Contact forces on a line: energy bounds for AAABC with masses 3 : 3 : 4

Particles on a continuous line, at zero total momentum, have H = Σpᵢ²/2mᵢ − Σgᵢⱼ δ(xᵢ − xⱼ), with ħ = 1, masses m_A = 3, m_B = 3 and m_C = 4, and couplings g_AA = 0, g_AB = 2, g_AC = 2 and g_BC = −1. Like particles are bosons. Bound the bottom E of the spectrum of AAABC, and test its stability.

Bounds given as decimals are rounded outwards (lower ones down, upper ones up), and decimal values of ε down. Percentages come from the printed numbers.

Pairs. If the kinetic energy is shared out as Σaᵢⱼpᵢⱼ², with pᵢⱼ conjugate to xᵢ − xⱼ, each attractive pair contributes at least −g²/4a. With μ the reduced mass, the naive a = 1/(8μ) drops the pairs' overall motion, and Hall and Post's a = (mᵢ + mⱼ)/(2μΣm) does not. Their optimized version also mixes spectators' momenta into each pᵢⱼ (particles are numbered alphabetically). Percentages are gaps to the best upper bound, relative to its size.
The attractive pairs AB and AC get a = (1/12, 7/96) and E ≥ 3 × (−12) + 3 × (−96/7) = −540/7 (241%), or a = (1/8, 49/384) and E ≥ 3 × (−8) + 3 × (−384/49) = −2328/49 (110%). With p₁₄ = (p₁ − p₄)/2 − (3/28)(p₂ + p₃) + (1/56)p₅ and p₁₅ = (p₁ − p₅)/2 − (9/50)(p₂ + p₃) − (1/25)p₄, the shares can be a = (0.20415, 0.19675), rounded down, and E ≥ −29.95 (32%).

Orderings. Cut space into the orderings of the particles, and split each contact's g into shares y and y′ for the two orderings that meet there. In one ordering, give the particles numbers u that step up by y from left to right. Completing the squares |∂ᵢΨ + 2mᵢuᵢΨ|², with Σmu shifted to 0, absorbs those shares and leaves the energy ε = −2[Σmu² − (Σmu)²/Σm], so E ≥ min ε. One choice is y = g/2. Another is Barta's, 2mᵢuᵢ = −∂ᵢ ln ψ for ψ = exp(−Σκᵢⱼ|xᵢ − xⱼ|) with κ = μg, and then ε is ψ's local energy. Mirror images are counted together.
Here κ = 0 (AA), 3 (AB), 24/7 (AC) and −12/7 (BC).
ordering | ε for y = g/2 | 2mu from ψ | its ε
AAABC | −39/8 | −45/7, −45/7, −45/7, 75/7, 60/7 | −2400/49
AAACB | −183/32 | −45/7, −45/7, −45/7, 12, 51/7 | −2328/49
AABAC | −375/8 | −45/7, −45/7, 33/7, −3/7, 60/7 | −1308/49
AABCA | −327/32 | −45/7, −45/7, 33/7, 12/7, 45/7 | −1212/49
AACAB | −327/8 | −45/7, −45/7, 36/7, 3/7, 51/7 | −1272/49
AACBA | −21/2 | −45/7, −45/7, 36/7, 9/7, 45/7 | −1188/49
ABAAC | −279/8 | −45/7, −9/7, −3/7, −3/7, 60/7 | −804/49
ABACA | −495/8 | −45/7, −9/7, −3/7, 12/7, 45/7 | −708/49
ACAAB | −255/8 | −45/7, −12/7, 3/7, 3/7, 51/7 | −792/49
BAAAC | −111/8 | −51/7, −3/7, −3/7, −3/7, 60/7 | −888/49
Halving is limited by ABACA, where u = (0, 1, 2, 3, 4) and E ≥ −2[99 − 33²/16] = −495/8 (173%). Barta's choice is limited by AAABC, and gives E ≥ −2400/49 (116%).

Best shares. Maximizing min ε, with y + y′ ≥ g at each contact, is a convex problem, whose solution is rounded here. The last column compares its multipliers with the orderings' probabilities in the best one-term trial state, each rounded so that they add up to 1.
ordering | y | ε | probability
AAABC | 0, 0, 2.04, −0.66 | −23.27 | 0.072 / 0.046
AAACB | 0, 0, 1.85, −0.34 | −23.27 | 0.081 / 0.054
AABAC | 0, 1.31, −0.04, 0.86 | −23.23 | 0.090 / 0.084
AABCA | 0, 1.63, −0.55, 1.14 | −23.37 | 0.109 / 0.110
AACAB | 0, 1.26, 0.15, 0.85 | −23.08 | 0.109 / 0.102
AACBA | 0, 1.53, −0.45, 1.15 | −23.37 | 0.112 / 0.115
ABAAC | 0.67, 0.69, 0, 1.09 | −23.06 | 0.100 / 0.112
ABACA | 0.87, 0.37, 0.47, 0.91 | −23.07 | 0.122 / 0.146
ACAAB | 0.74, 0.74, 0, 1.13 | −23.18 | 0.116 / 0.131
BAAAC | 1.33, 0, 0, 1.26 | −23.18 | 0.089 / 0.100
So E ≥ −23.37, and with six decimals in y, E ≥ −23.20 (2.5%, 0.1 s).

Upper bounds. The state exp(−Σ c × gap between neighbours) is continuous if each rate c depends only on the two groups that the gap separates, and an ordering then has weight Π1/c, as does its mirror image.
Barta's ψ has c = 45/7 (A|AABC), 51/7 (B|AAAC), 60/7 (C|AAAB), 90/7 (AA|ABC), 54/7 (AB|AAC), 57/7 (AC|AAB) and 135/7 (BC|AAA), and the weighted mean of its ε gives E ≤ −21.79. Rates (6.8, 7.6, 8.9, 12, 9, 9.4, 17) give −22.35, and a sum of six such terms gives −22.63 (10 s).

Result. The same method bounds the fragments, whose energies are the break-up thresholds. For the whole cluster, −23.20 ≤ E ≤ −22.63. The thresholds obey E(AABC) ≥ −13.80, E(AAAC) ≥ −11.21, E(AAC) + E(AB) ≥ −10.21 and E(AAAB) ≥ −10.13, and the rest are no lower than the last, so AAABC is stable by at least 8.8.